The two lowest ²S levels of Ar¹⁵⁺, by Lehmann's method

Ar¹⁵⁺ has three electrons around a clamped point nucleus of charge Z = 18. In the continuum, H = Σᵢ(pᵢ²/2 − 18/rᵢ) + Σᵢ<ⱼ 1/rᵢⱼ hartree. The sector ²S has spin 1/2, L = 0 and even parity, with multiplets at E₁ ≤ E₂ ≤ …. Enclose E₁ and E₂.

Bounds and ranges are rounded outwards (lower ends down, upper ends up), with c and η rounded up. Gaps and the last table's ranges come from the printed numbers.

For a large nuclear charge Z, first-order perturbation theory gives:
order as Z → ∞ | configuration | energy | at Z = 18
1 | 1s²2s | −(9/8)Z² + 1.0228Z | −346.09
2 | 1s²3s | −(19/18)Z² + 0.8182Z | −327.27
3 | 1s²4s | −(33/32)Z² + 0.7379Z | −320.84

Lehmann's method needs a proved count of the ²S levels below some ρ. Bazley's inequality 1/r₁₂ ≥ P(P r₁₂ P)⁻¹P gives solvable Hamiltonians below H, where P projects on pairs from a set of hydrogenic and compact Slater-type orbitals. All omitted orbitals of each l are lowered to the first of them (marked ≥) and feel no repulsion, so the lowest state that uses one is infinitely degenerate, and caps every bound.
orbitals | states | cap (core + omitted orbitals) | E₁ ≥ | E₂ ≥ | E₃ ≥
no repulsion | – | – | −364.5 | −342 | −334.125
1s–4s | 20 | ¹S + ≥5s at −321.912 | −349.848 | −330.524 | −323.932
1s–5s + 5 compact | 151 | ¹S + ≥6s at −317.783 | −347.167 | −328.147 | −321.642
1s–5s + 25 compact | 2464 | ¹S + ≥6s at −317.552 | −346.667 | −327.751 | −321.284
1s–8s + 25 compact | 3270 | ¹S + ≥9s at −315.052 | −346.667 | −327.745 | −321.261

From above, 450 Gaussians exp(−Σ aᵢⱼ rᵢ·rⱼ), projected on ²S, give E₁ ≤ −346.498712 and E₂ ≤ −327.57675. E₁ and E₂ are at least 18 apart; E₂ and E₃ are at least 6.3 apart. So exactly two levels lie below ρ = −321.261.

If (H − x)(H − ρ)/(H + c) is negative on a j-dimensional trial space, with H + c > 0, at least j levels lie between x and ρ. For normalized Ritz vectors ψᵢ with values Uᵢ, the inverse is needed only on Rᵢ = (H − Uᵢ)ψᵢ, and only from above (Goerisch). Split H into kinetic and potential energy, T + V. In this sector H ≥ −346.667, so a dilation gives 0.79T + V ≥ −346.667/0.79. Hence H + c ≥ 0.21(T + 40) for c = 448 ≥ 0.21 × 40 + 346.667/0.79. Heat kernels then give a matrix η ≥ ⟨Rᵢ,(T + 40)⁻¹Rⱼ⟩. As (ρ + c)/0.21 ≤ 604, level i loses about 604ηᵢᵢ/(ρ − Uᵢ) while that is well below the spacings. Otherwise a higher vector's loss can drag down the levels beneath it. The proved bounds solve the whole 2×2 problem, in ball arithmetic.
10 Gaussians (0.3 s):
  U₁ = −345.738, ‖R₁‖² = 27200, η₁₁ = 0.689, proved E₁ ≥ −371.8
  U₂ = −326.944, ‖R₂‖² = 26300, η₂₂ = 0.669, proved E₂ ≥ −360.2
30 Gaussians (1.3 s):
  U₁ = −346.458, ‖R₁‖² = 8190, loss ≈ 604 × 0.0353/25.2 = 0.85, proved E₁ ≥ −347.305
  U₂ = −327.539, ‖R₂‖² = 7780, loss ≈ 604 × 0.0321/6.28 = 3.1, proved E₂ ≥ −330.54
80 Gaussians (3.7 s):
  U₁ = −346.4971, ‖R₁‖² = 2240, loss ≈ 604 × 0.00171/25.2 = 0.041, proved E₁ ≥ −346.5379
  U₂ = −327.575, ‖R₂‖² = 2130, loss ≈ 604 × 0.00161/6.31 = 0.15, proved E₂ ≥ −327.728
200 Gaussians (14 s):
  U₁ = −346.49866, ‖R₁‖² = 501, loss ≈ 604 × 6.54×10⁻⁵/25.2 = 0.0016, proved E₁ ≥ −346.50024
  U₂ = −327.57671, ‖R₂‖² = 502, loss ≈ 604 × 6.66×10⁻⁵/6.32 = 0.0064, proved E₂ ≥ −327.58308
450 Gaussians (50 s):
  U₁ = −346.498712, ‖R₁‖² = 179, loss ≈ 604 × 1.62×10⁻⁵/25.2 = 3.9×10⁻⁴, proved E₁ ≥ −346.499100
  U₂ = −327.57675, ‖R₂‖² = 169, loss ≈ 604 × 1.89×10⁻⁵/6.32 = 0.0018, proved E₂ ≥ −327.57856

Lower bounds with 450 Gaussians, and gaps relative to binding energies of about 33.6 and 14.7:
method | E₁ | E₂
comparison Hamiltonian | −346.667 (0.50%) | −327.745 (1.1%)
Lehmann without the weight 1/(H + c) | −354.96 (25%) | −353.0 (173%)
one vector, ρ = the next comparison level | −346.499205 (0.0015%) | −327.57856 (0.012%)
one vector, ρ = the bound just proved for the level above | −346.499201 (0.0015%) | −327.57856 (0.012%)
both vectors together | −346.499100 (0.0012%) | −327.57856 (0.012%)
For E₁, moving ρ from −327.745 to −321.261 by including the higher vector narrows the gap by a factor of 1.3.

The ²S continuum starts at the lowest ¹S level of Ar¹⁶⁺, which a separate calculation puts in [−312.90723, −312.90718]. The best enclosures follow, with each binding energy also written as 128/ν². The last two columns are the trial states', and uncertified.
i | Eᵢ | Eᵢ − E₁ | binding | ν | ⟨Σrᵢ⟩ | repulsion
1 | [−346.499100, −346.498712] | 0 | [33.59148, 33.59192] | [1.952034, 1.952048] | 0.529 | 17.59
2 | [−327.57856, −327.57675] | [18.9201, 18.9224] | [14.6695, 14.6714] | [2.95371, 2.95392] | 0.989 | 14.12